Moment hierarchy for the spin-1/2 XY model in a field on the bond-decorated quartz net, h = 0.5

Spins 1/2 with Pauli matrices X, Y, Z sit on the infinite quartz net with an extra site on every bond. Its 3D cell has nine sites (A1 to A3, B1 to B6), and B6(0,0,1) is B6 shifted by (0,0,1) cells. Each cell's twelve bonds are equivalent, with J = 1: A1–B1, A1–B2, A1–B3, A1–B6(0,0,1), A2–B1, A2–B3(1,1,0), A2–B4, A2–B5(1,0,0), A3–B2(0,1,−1), A3–B4, A3–B5, A3–B6.
H = Σ J (XᵢXⱼ + YᵢYⱼ) − h Σ Zᵢ counts each bond once, with h = 0.5. Bound the ground-state energy per site, e.

Bounds and proved ranges are rounded outwards (lower ends down, upper ends up). Gaps and percentages come from the printed numbers.

Let t be the mean of ⟨XX + YY⟩ over the bonds and m(A), m(B) those of ⟨Z⟩ over each letter's sites. Then e = (4/3)t − (1/6)m(A) − (1/3)m(B). Averaged over spin rotations about z, a bond has ⟨XX⟩ = ⟨YY⟩ = t/2. Squares give a first bound. Products are symmetrized, so that anticommuting strings cancel, and a string outside H is bounded by ±1.
Call A1 site 0 and B1, B2, B3, B6(0,0,1) sites 1 to 4, with T₁ = X₀X₁+X₀X₂+X₀X₃+X₀X₄+Y₀Y₁+Y₀Y₂+Y₀Y₃+Y₀Y₄ and T₂ = Z₀. For V = 6.4 + T₁ − 0.7 T₂,
  0 ≤ V² = 40.96 + 12.8 T₁ − 8.96 T₂ + T₁² − 1.4 T₁T₂ + 0.49 T₂².
On average T₁ = 4t, T₂ = m(A), T₁² ≤ 40, T₁T₂ = 0 and T₂² = 1, so 51.2 t − 8.96 m(A) ≥ −81.45.
Call B1 site 0 and A1, A2 sites 1 to 2, with T₁ = X₀X₁+X₀X₂+Y₀Y₁+Y₀Y₂ and T₂ = Z₀. For V = −2.4 − 0.6 T₁ + T₂,
  0 ≤ V² = 5.76 + 2.88 T₁ − 4.8 T₂ + 0.36 T₁² − 1.2 T₁T₂ + T₂².
On average T₁ = 2t, T₂ = m(B), T₁² ≤ 12, T₁T₂ = 0 and T₂² = 1, so 5.76 t − 4.8 m(B) ≥ −11.08.
Multiplying by 0.01823 and 5/72 and adding gives e ≥ −2.25428 + R, with the remainder R = −0.00005 t − 0.00333 m(A) (rounded away from zero). Since t ≤ 2 and m(A) ≤ 1, R ≥ −0.00343. So e ≥ −2.2578.

Any state bounds e from above. These repeat a unit along the given cell vectors, perhaps with commuting or disjoint gates on top, so that interval arithmetic can evaluate them on the infinite lattice.
optimized unit | repeated by | e ≤
nine unentangled spins | (1,0,0) (0,1,0) (0,0,1) | −1.3850
nine spins with 12 commuting gates exp(−iθSᶻSᶻ), one a bond, in local axes | (1,0,0) (0,1,0) (0,0,1) | −1.5382
one 15-site and one 12-site cluster | (2,1,0) (1,2,0) (0,0,1) | −1.5009
one 15-site and one 12-site cluster joined by six 4-site and one 3-site gate | (2,1,0) (1,2,0) (0,0,1) | −1.5530

The matrix ⟨P†Q⟩ over any list of operators is positive semidefinite in every state. A ground state averaged over symmetries keeps its energy, so entries can be equated under translations and 12 point operations, and many vanish or coincide by spin symmetries and time reversal. Optimizing over the remaining entries, or moments, is a semidefinite program, whose dual certificate is verified in interval arithmetic. Lists are centred on A1 and B1, with 1 included, and reach is the sum of an operator's sites' distances from the centre, in bonds. For example, with A1, B1, B2, B3 as sites 0 to 3, the matrix's real part includes
P \ Q | X₀ | X₁ | X₂ | iZ₀Y₂ | iZ₀Y₃
X₀ | 1 | (1/2)t | (1/2)t | (1/2)t | (1/2)t
X₁ | (1/2)t | 1 | ⟨X₁X₂⟩ | 0 | 0
X₂ | (1/2)t | ⟨X₁X₂⟩ | 1 | −⟨Z₀Z₂⟩ | 0
iZ₀Y₂ | (1/2)t | 0 | −⟨Z₀Z₂⟩ | 1 | ⟨Y₂Y₃⟩
iZ₀Y₃ | (1/2)t | 0 | 0 | ⟨Y₂Y₃⟩ | 1

rung | operators added (how many at each centre) | moments | e ≥ | relative gap to −1.5530 | uncertified t, m(A), m(B) | seconds
1 | X, Y, Z to reach 1 (15+9); H's own bond strings to reach 1 (8+4) | 16 | −1.8885 | 22% | −1.40, 0.06, 0.03 | <0.1
2 | X, Y, Z to reach 3 (63+45); H's own bond strings to reach 5 (40+28) | 268 | −1.8885 | 22% | −1.40, 0.06, 0.03 | 0.1
3 | other Pauli strings on bonds to reach 3 (56+56) | 498 | −1.6392 | 5.6% | −1.16, 0.05, 0.26 | 0.3
4 | products of spins two steps apart to reach 2 (90+63) | 950 | −1.6113 | 3.8% | −1.14, 0.05, 0.26 | 0.7
5 | three-spin products to reach 2 (162+27) | 1296 | −1.6073 | 3.5% | −1.13, 0.06, 0.26 | 2
6 | X, Y, Z to reach 4 (99+99); other Pauli strings on bonds to reach 5 (140+98); three-spin products to reach 3 (270+189) | 3959 | −1.5895 | 2.4% | −1.12, 0.06, 0.26 | 18
Three-spin products live on connected triples.

Starting from rung 5's −1.6073, each group of operators is either dropped or extended by one shell, and the extensions' gains were used to choose rung 6:
operators | e ≥ if dropped | next reach (how many) | moments | e ≥ if extended
X, Y, Z | −1.6252 | 4 (99+99) | 2054 | −1.5975
H's own bond strings | −1.6096 | 7 (64+64) | 1857 | −1.6036
other Pauli strings on bonds | −1.6158 | 5 (140+98) | 2220 | −1.5960
products of spins two steps apart | −1.6151 | 4 (198+171) | 2703 | −1.5937
three-spin products | −1.6113 | 3 (270+189) | 1749 | −1.6040
Dropping X, Y, Z costs most, 0.0179 or 33% of that rung's gap. Of the extensions that were run, that of products of spins two steps apart gains most, 0.0136 or 25% of that rung's gap. Adding other Pauli strings on bonds gained 0.2493 at first, but only 0.0085 of that is lost by dropping them now.

Rung 6 raises the −2.2578 worked out above to −1.5895, with a separate certificate that isn't printed. So −1.5895 ≤ e ≤ −1.5530, which is 0.1680 to 0.2045 below the unentangled state's −1.3850. Diagonalizing 9 sites with periods (1,0,0) (0,1,0) (0,0,1) gives an uncertified −1.6224, which the lower bound rules out for the infinite lattice. Minimizing and maximizing a mean under rung 5 and e ≤ −1.5530 bounds it too.
symmetry-averaged mean | rung 6, uncertified | best trial state | proved range
t | −1.119 | −1.095 | −1.170 to −1.023
m(A) | 0.055 | 0.059 | −0.221 to 0.328
m(B) | 0.264 | 0.250 | −0.046 to 0.531
XX on A1–A2 (2 steps) | 0.410 | not run | 0.270 to 0.527
XX on A1–B4 (3 steps) | −0.402 | not run | −0.577 to −0.164
XX on A1–B2(0,1,0) (3 steps) | −0.402 | not run | −0.577 to −0.164
XX on A1–A3 (4 steps) | 0.386 | not run | not run
XX on A1–A1(0,1,0) (4 steps) | 0.386 | not run | not run

At other values of h, rung 5 and a state with commuting gates, its repeating unit and angles chosen afresh for each row, give these bounds, beside the rung's uncertified means:
h | e ≥ | e ≤ | relative gap | t | m(A) | m(B) | XX on A1–A2
0.1 | −1.5611 | −1.4965 | 4.3% | −1.17 | 0.01 | 0.05 | 0.42
0.3 | −1.5766 | −1.5105 | 4.4% | −1.16 | 0.03 | 0.16 | 0.42
0.7 | −1.6523 | −1.5792 | 4.6% | −1.10 | 0.08 | 0.35 | 0.42
0.9 | −1.7101 | −1.6330 | 4.7% | −1.07 | 0.11 | 0.42 | 0.42
1.3 | −1.8581 | −1.7779 | 4.5% | −0.99 | 0.19 | 0.53 | 0.42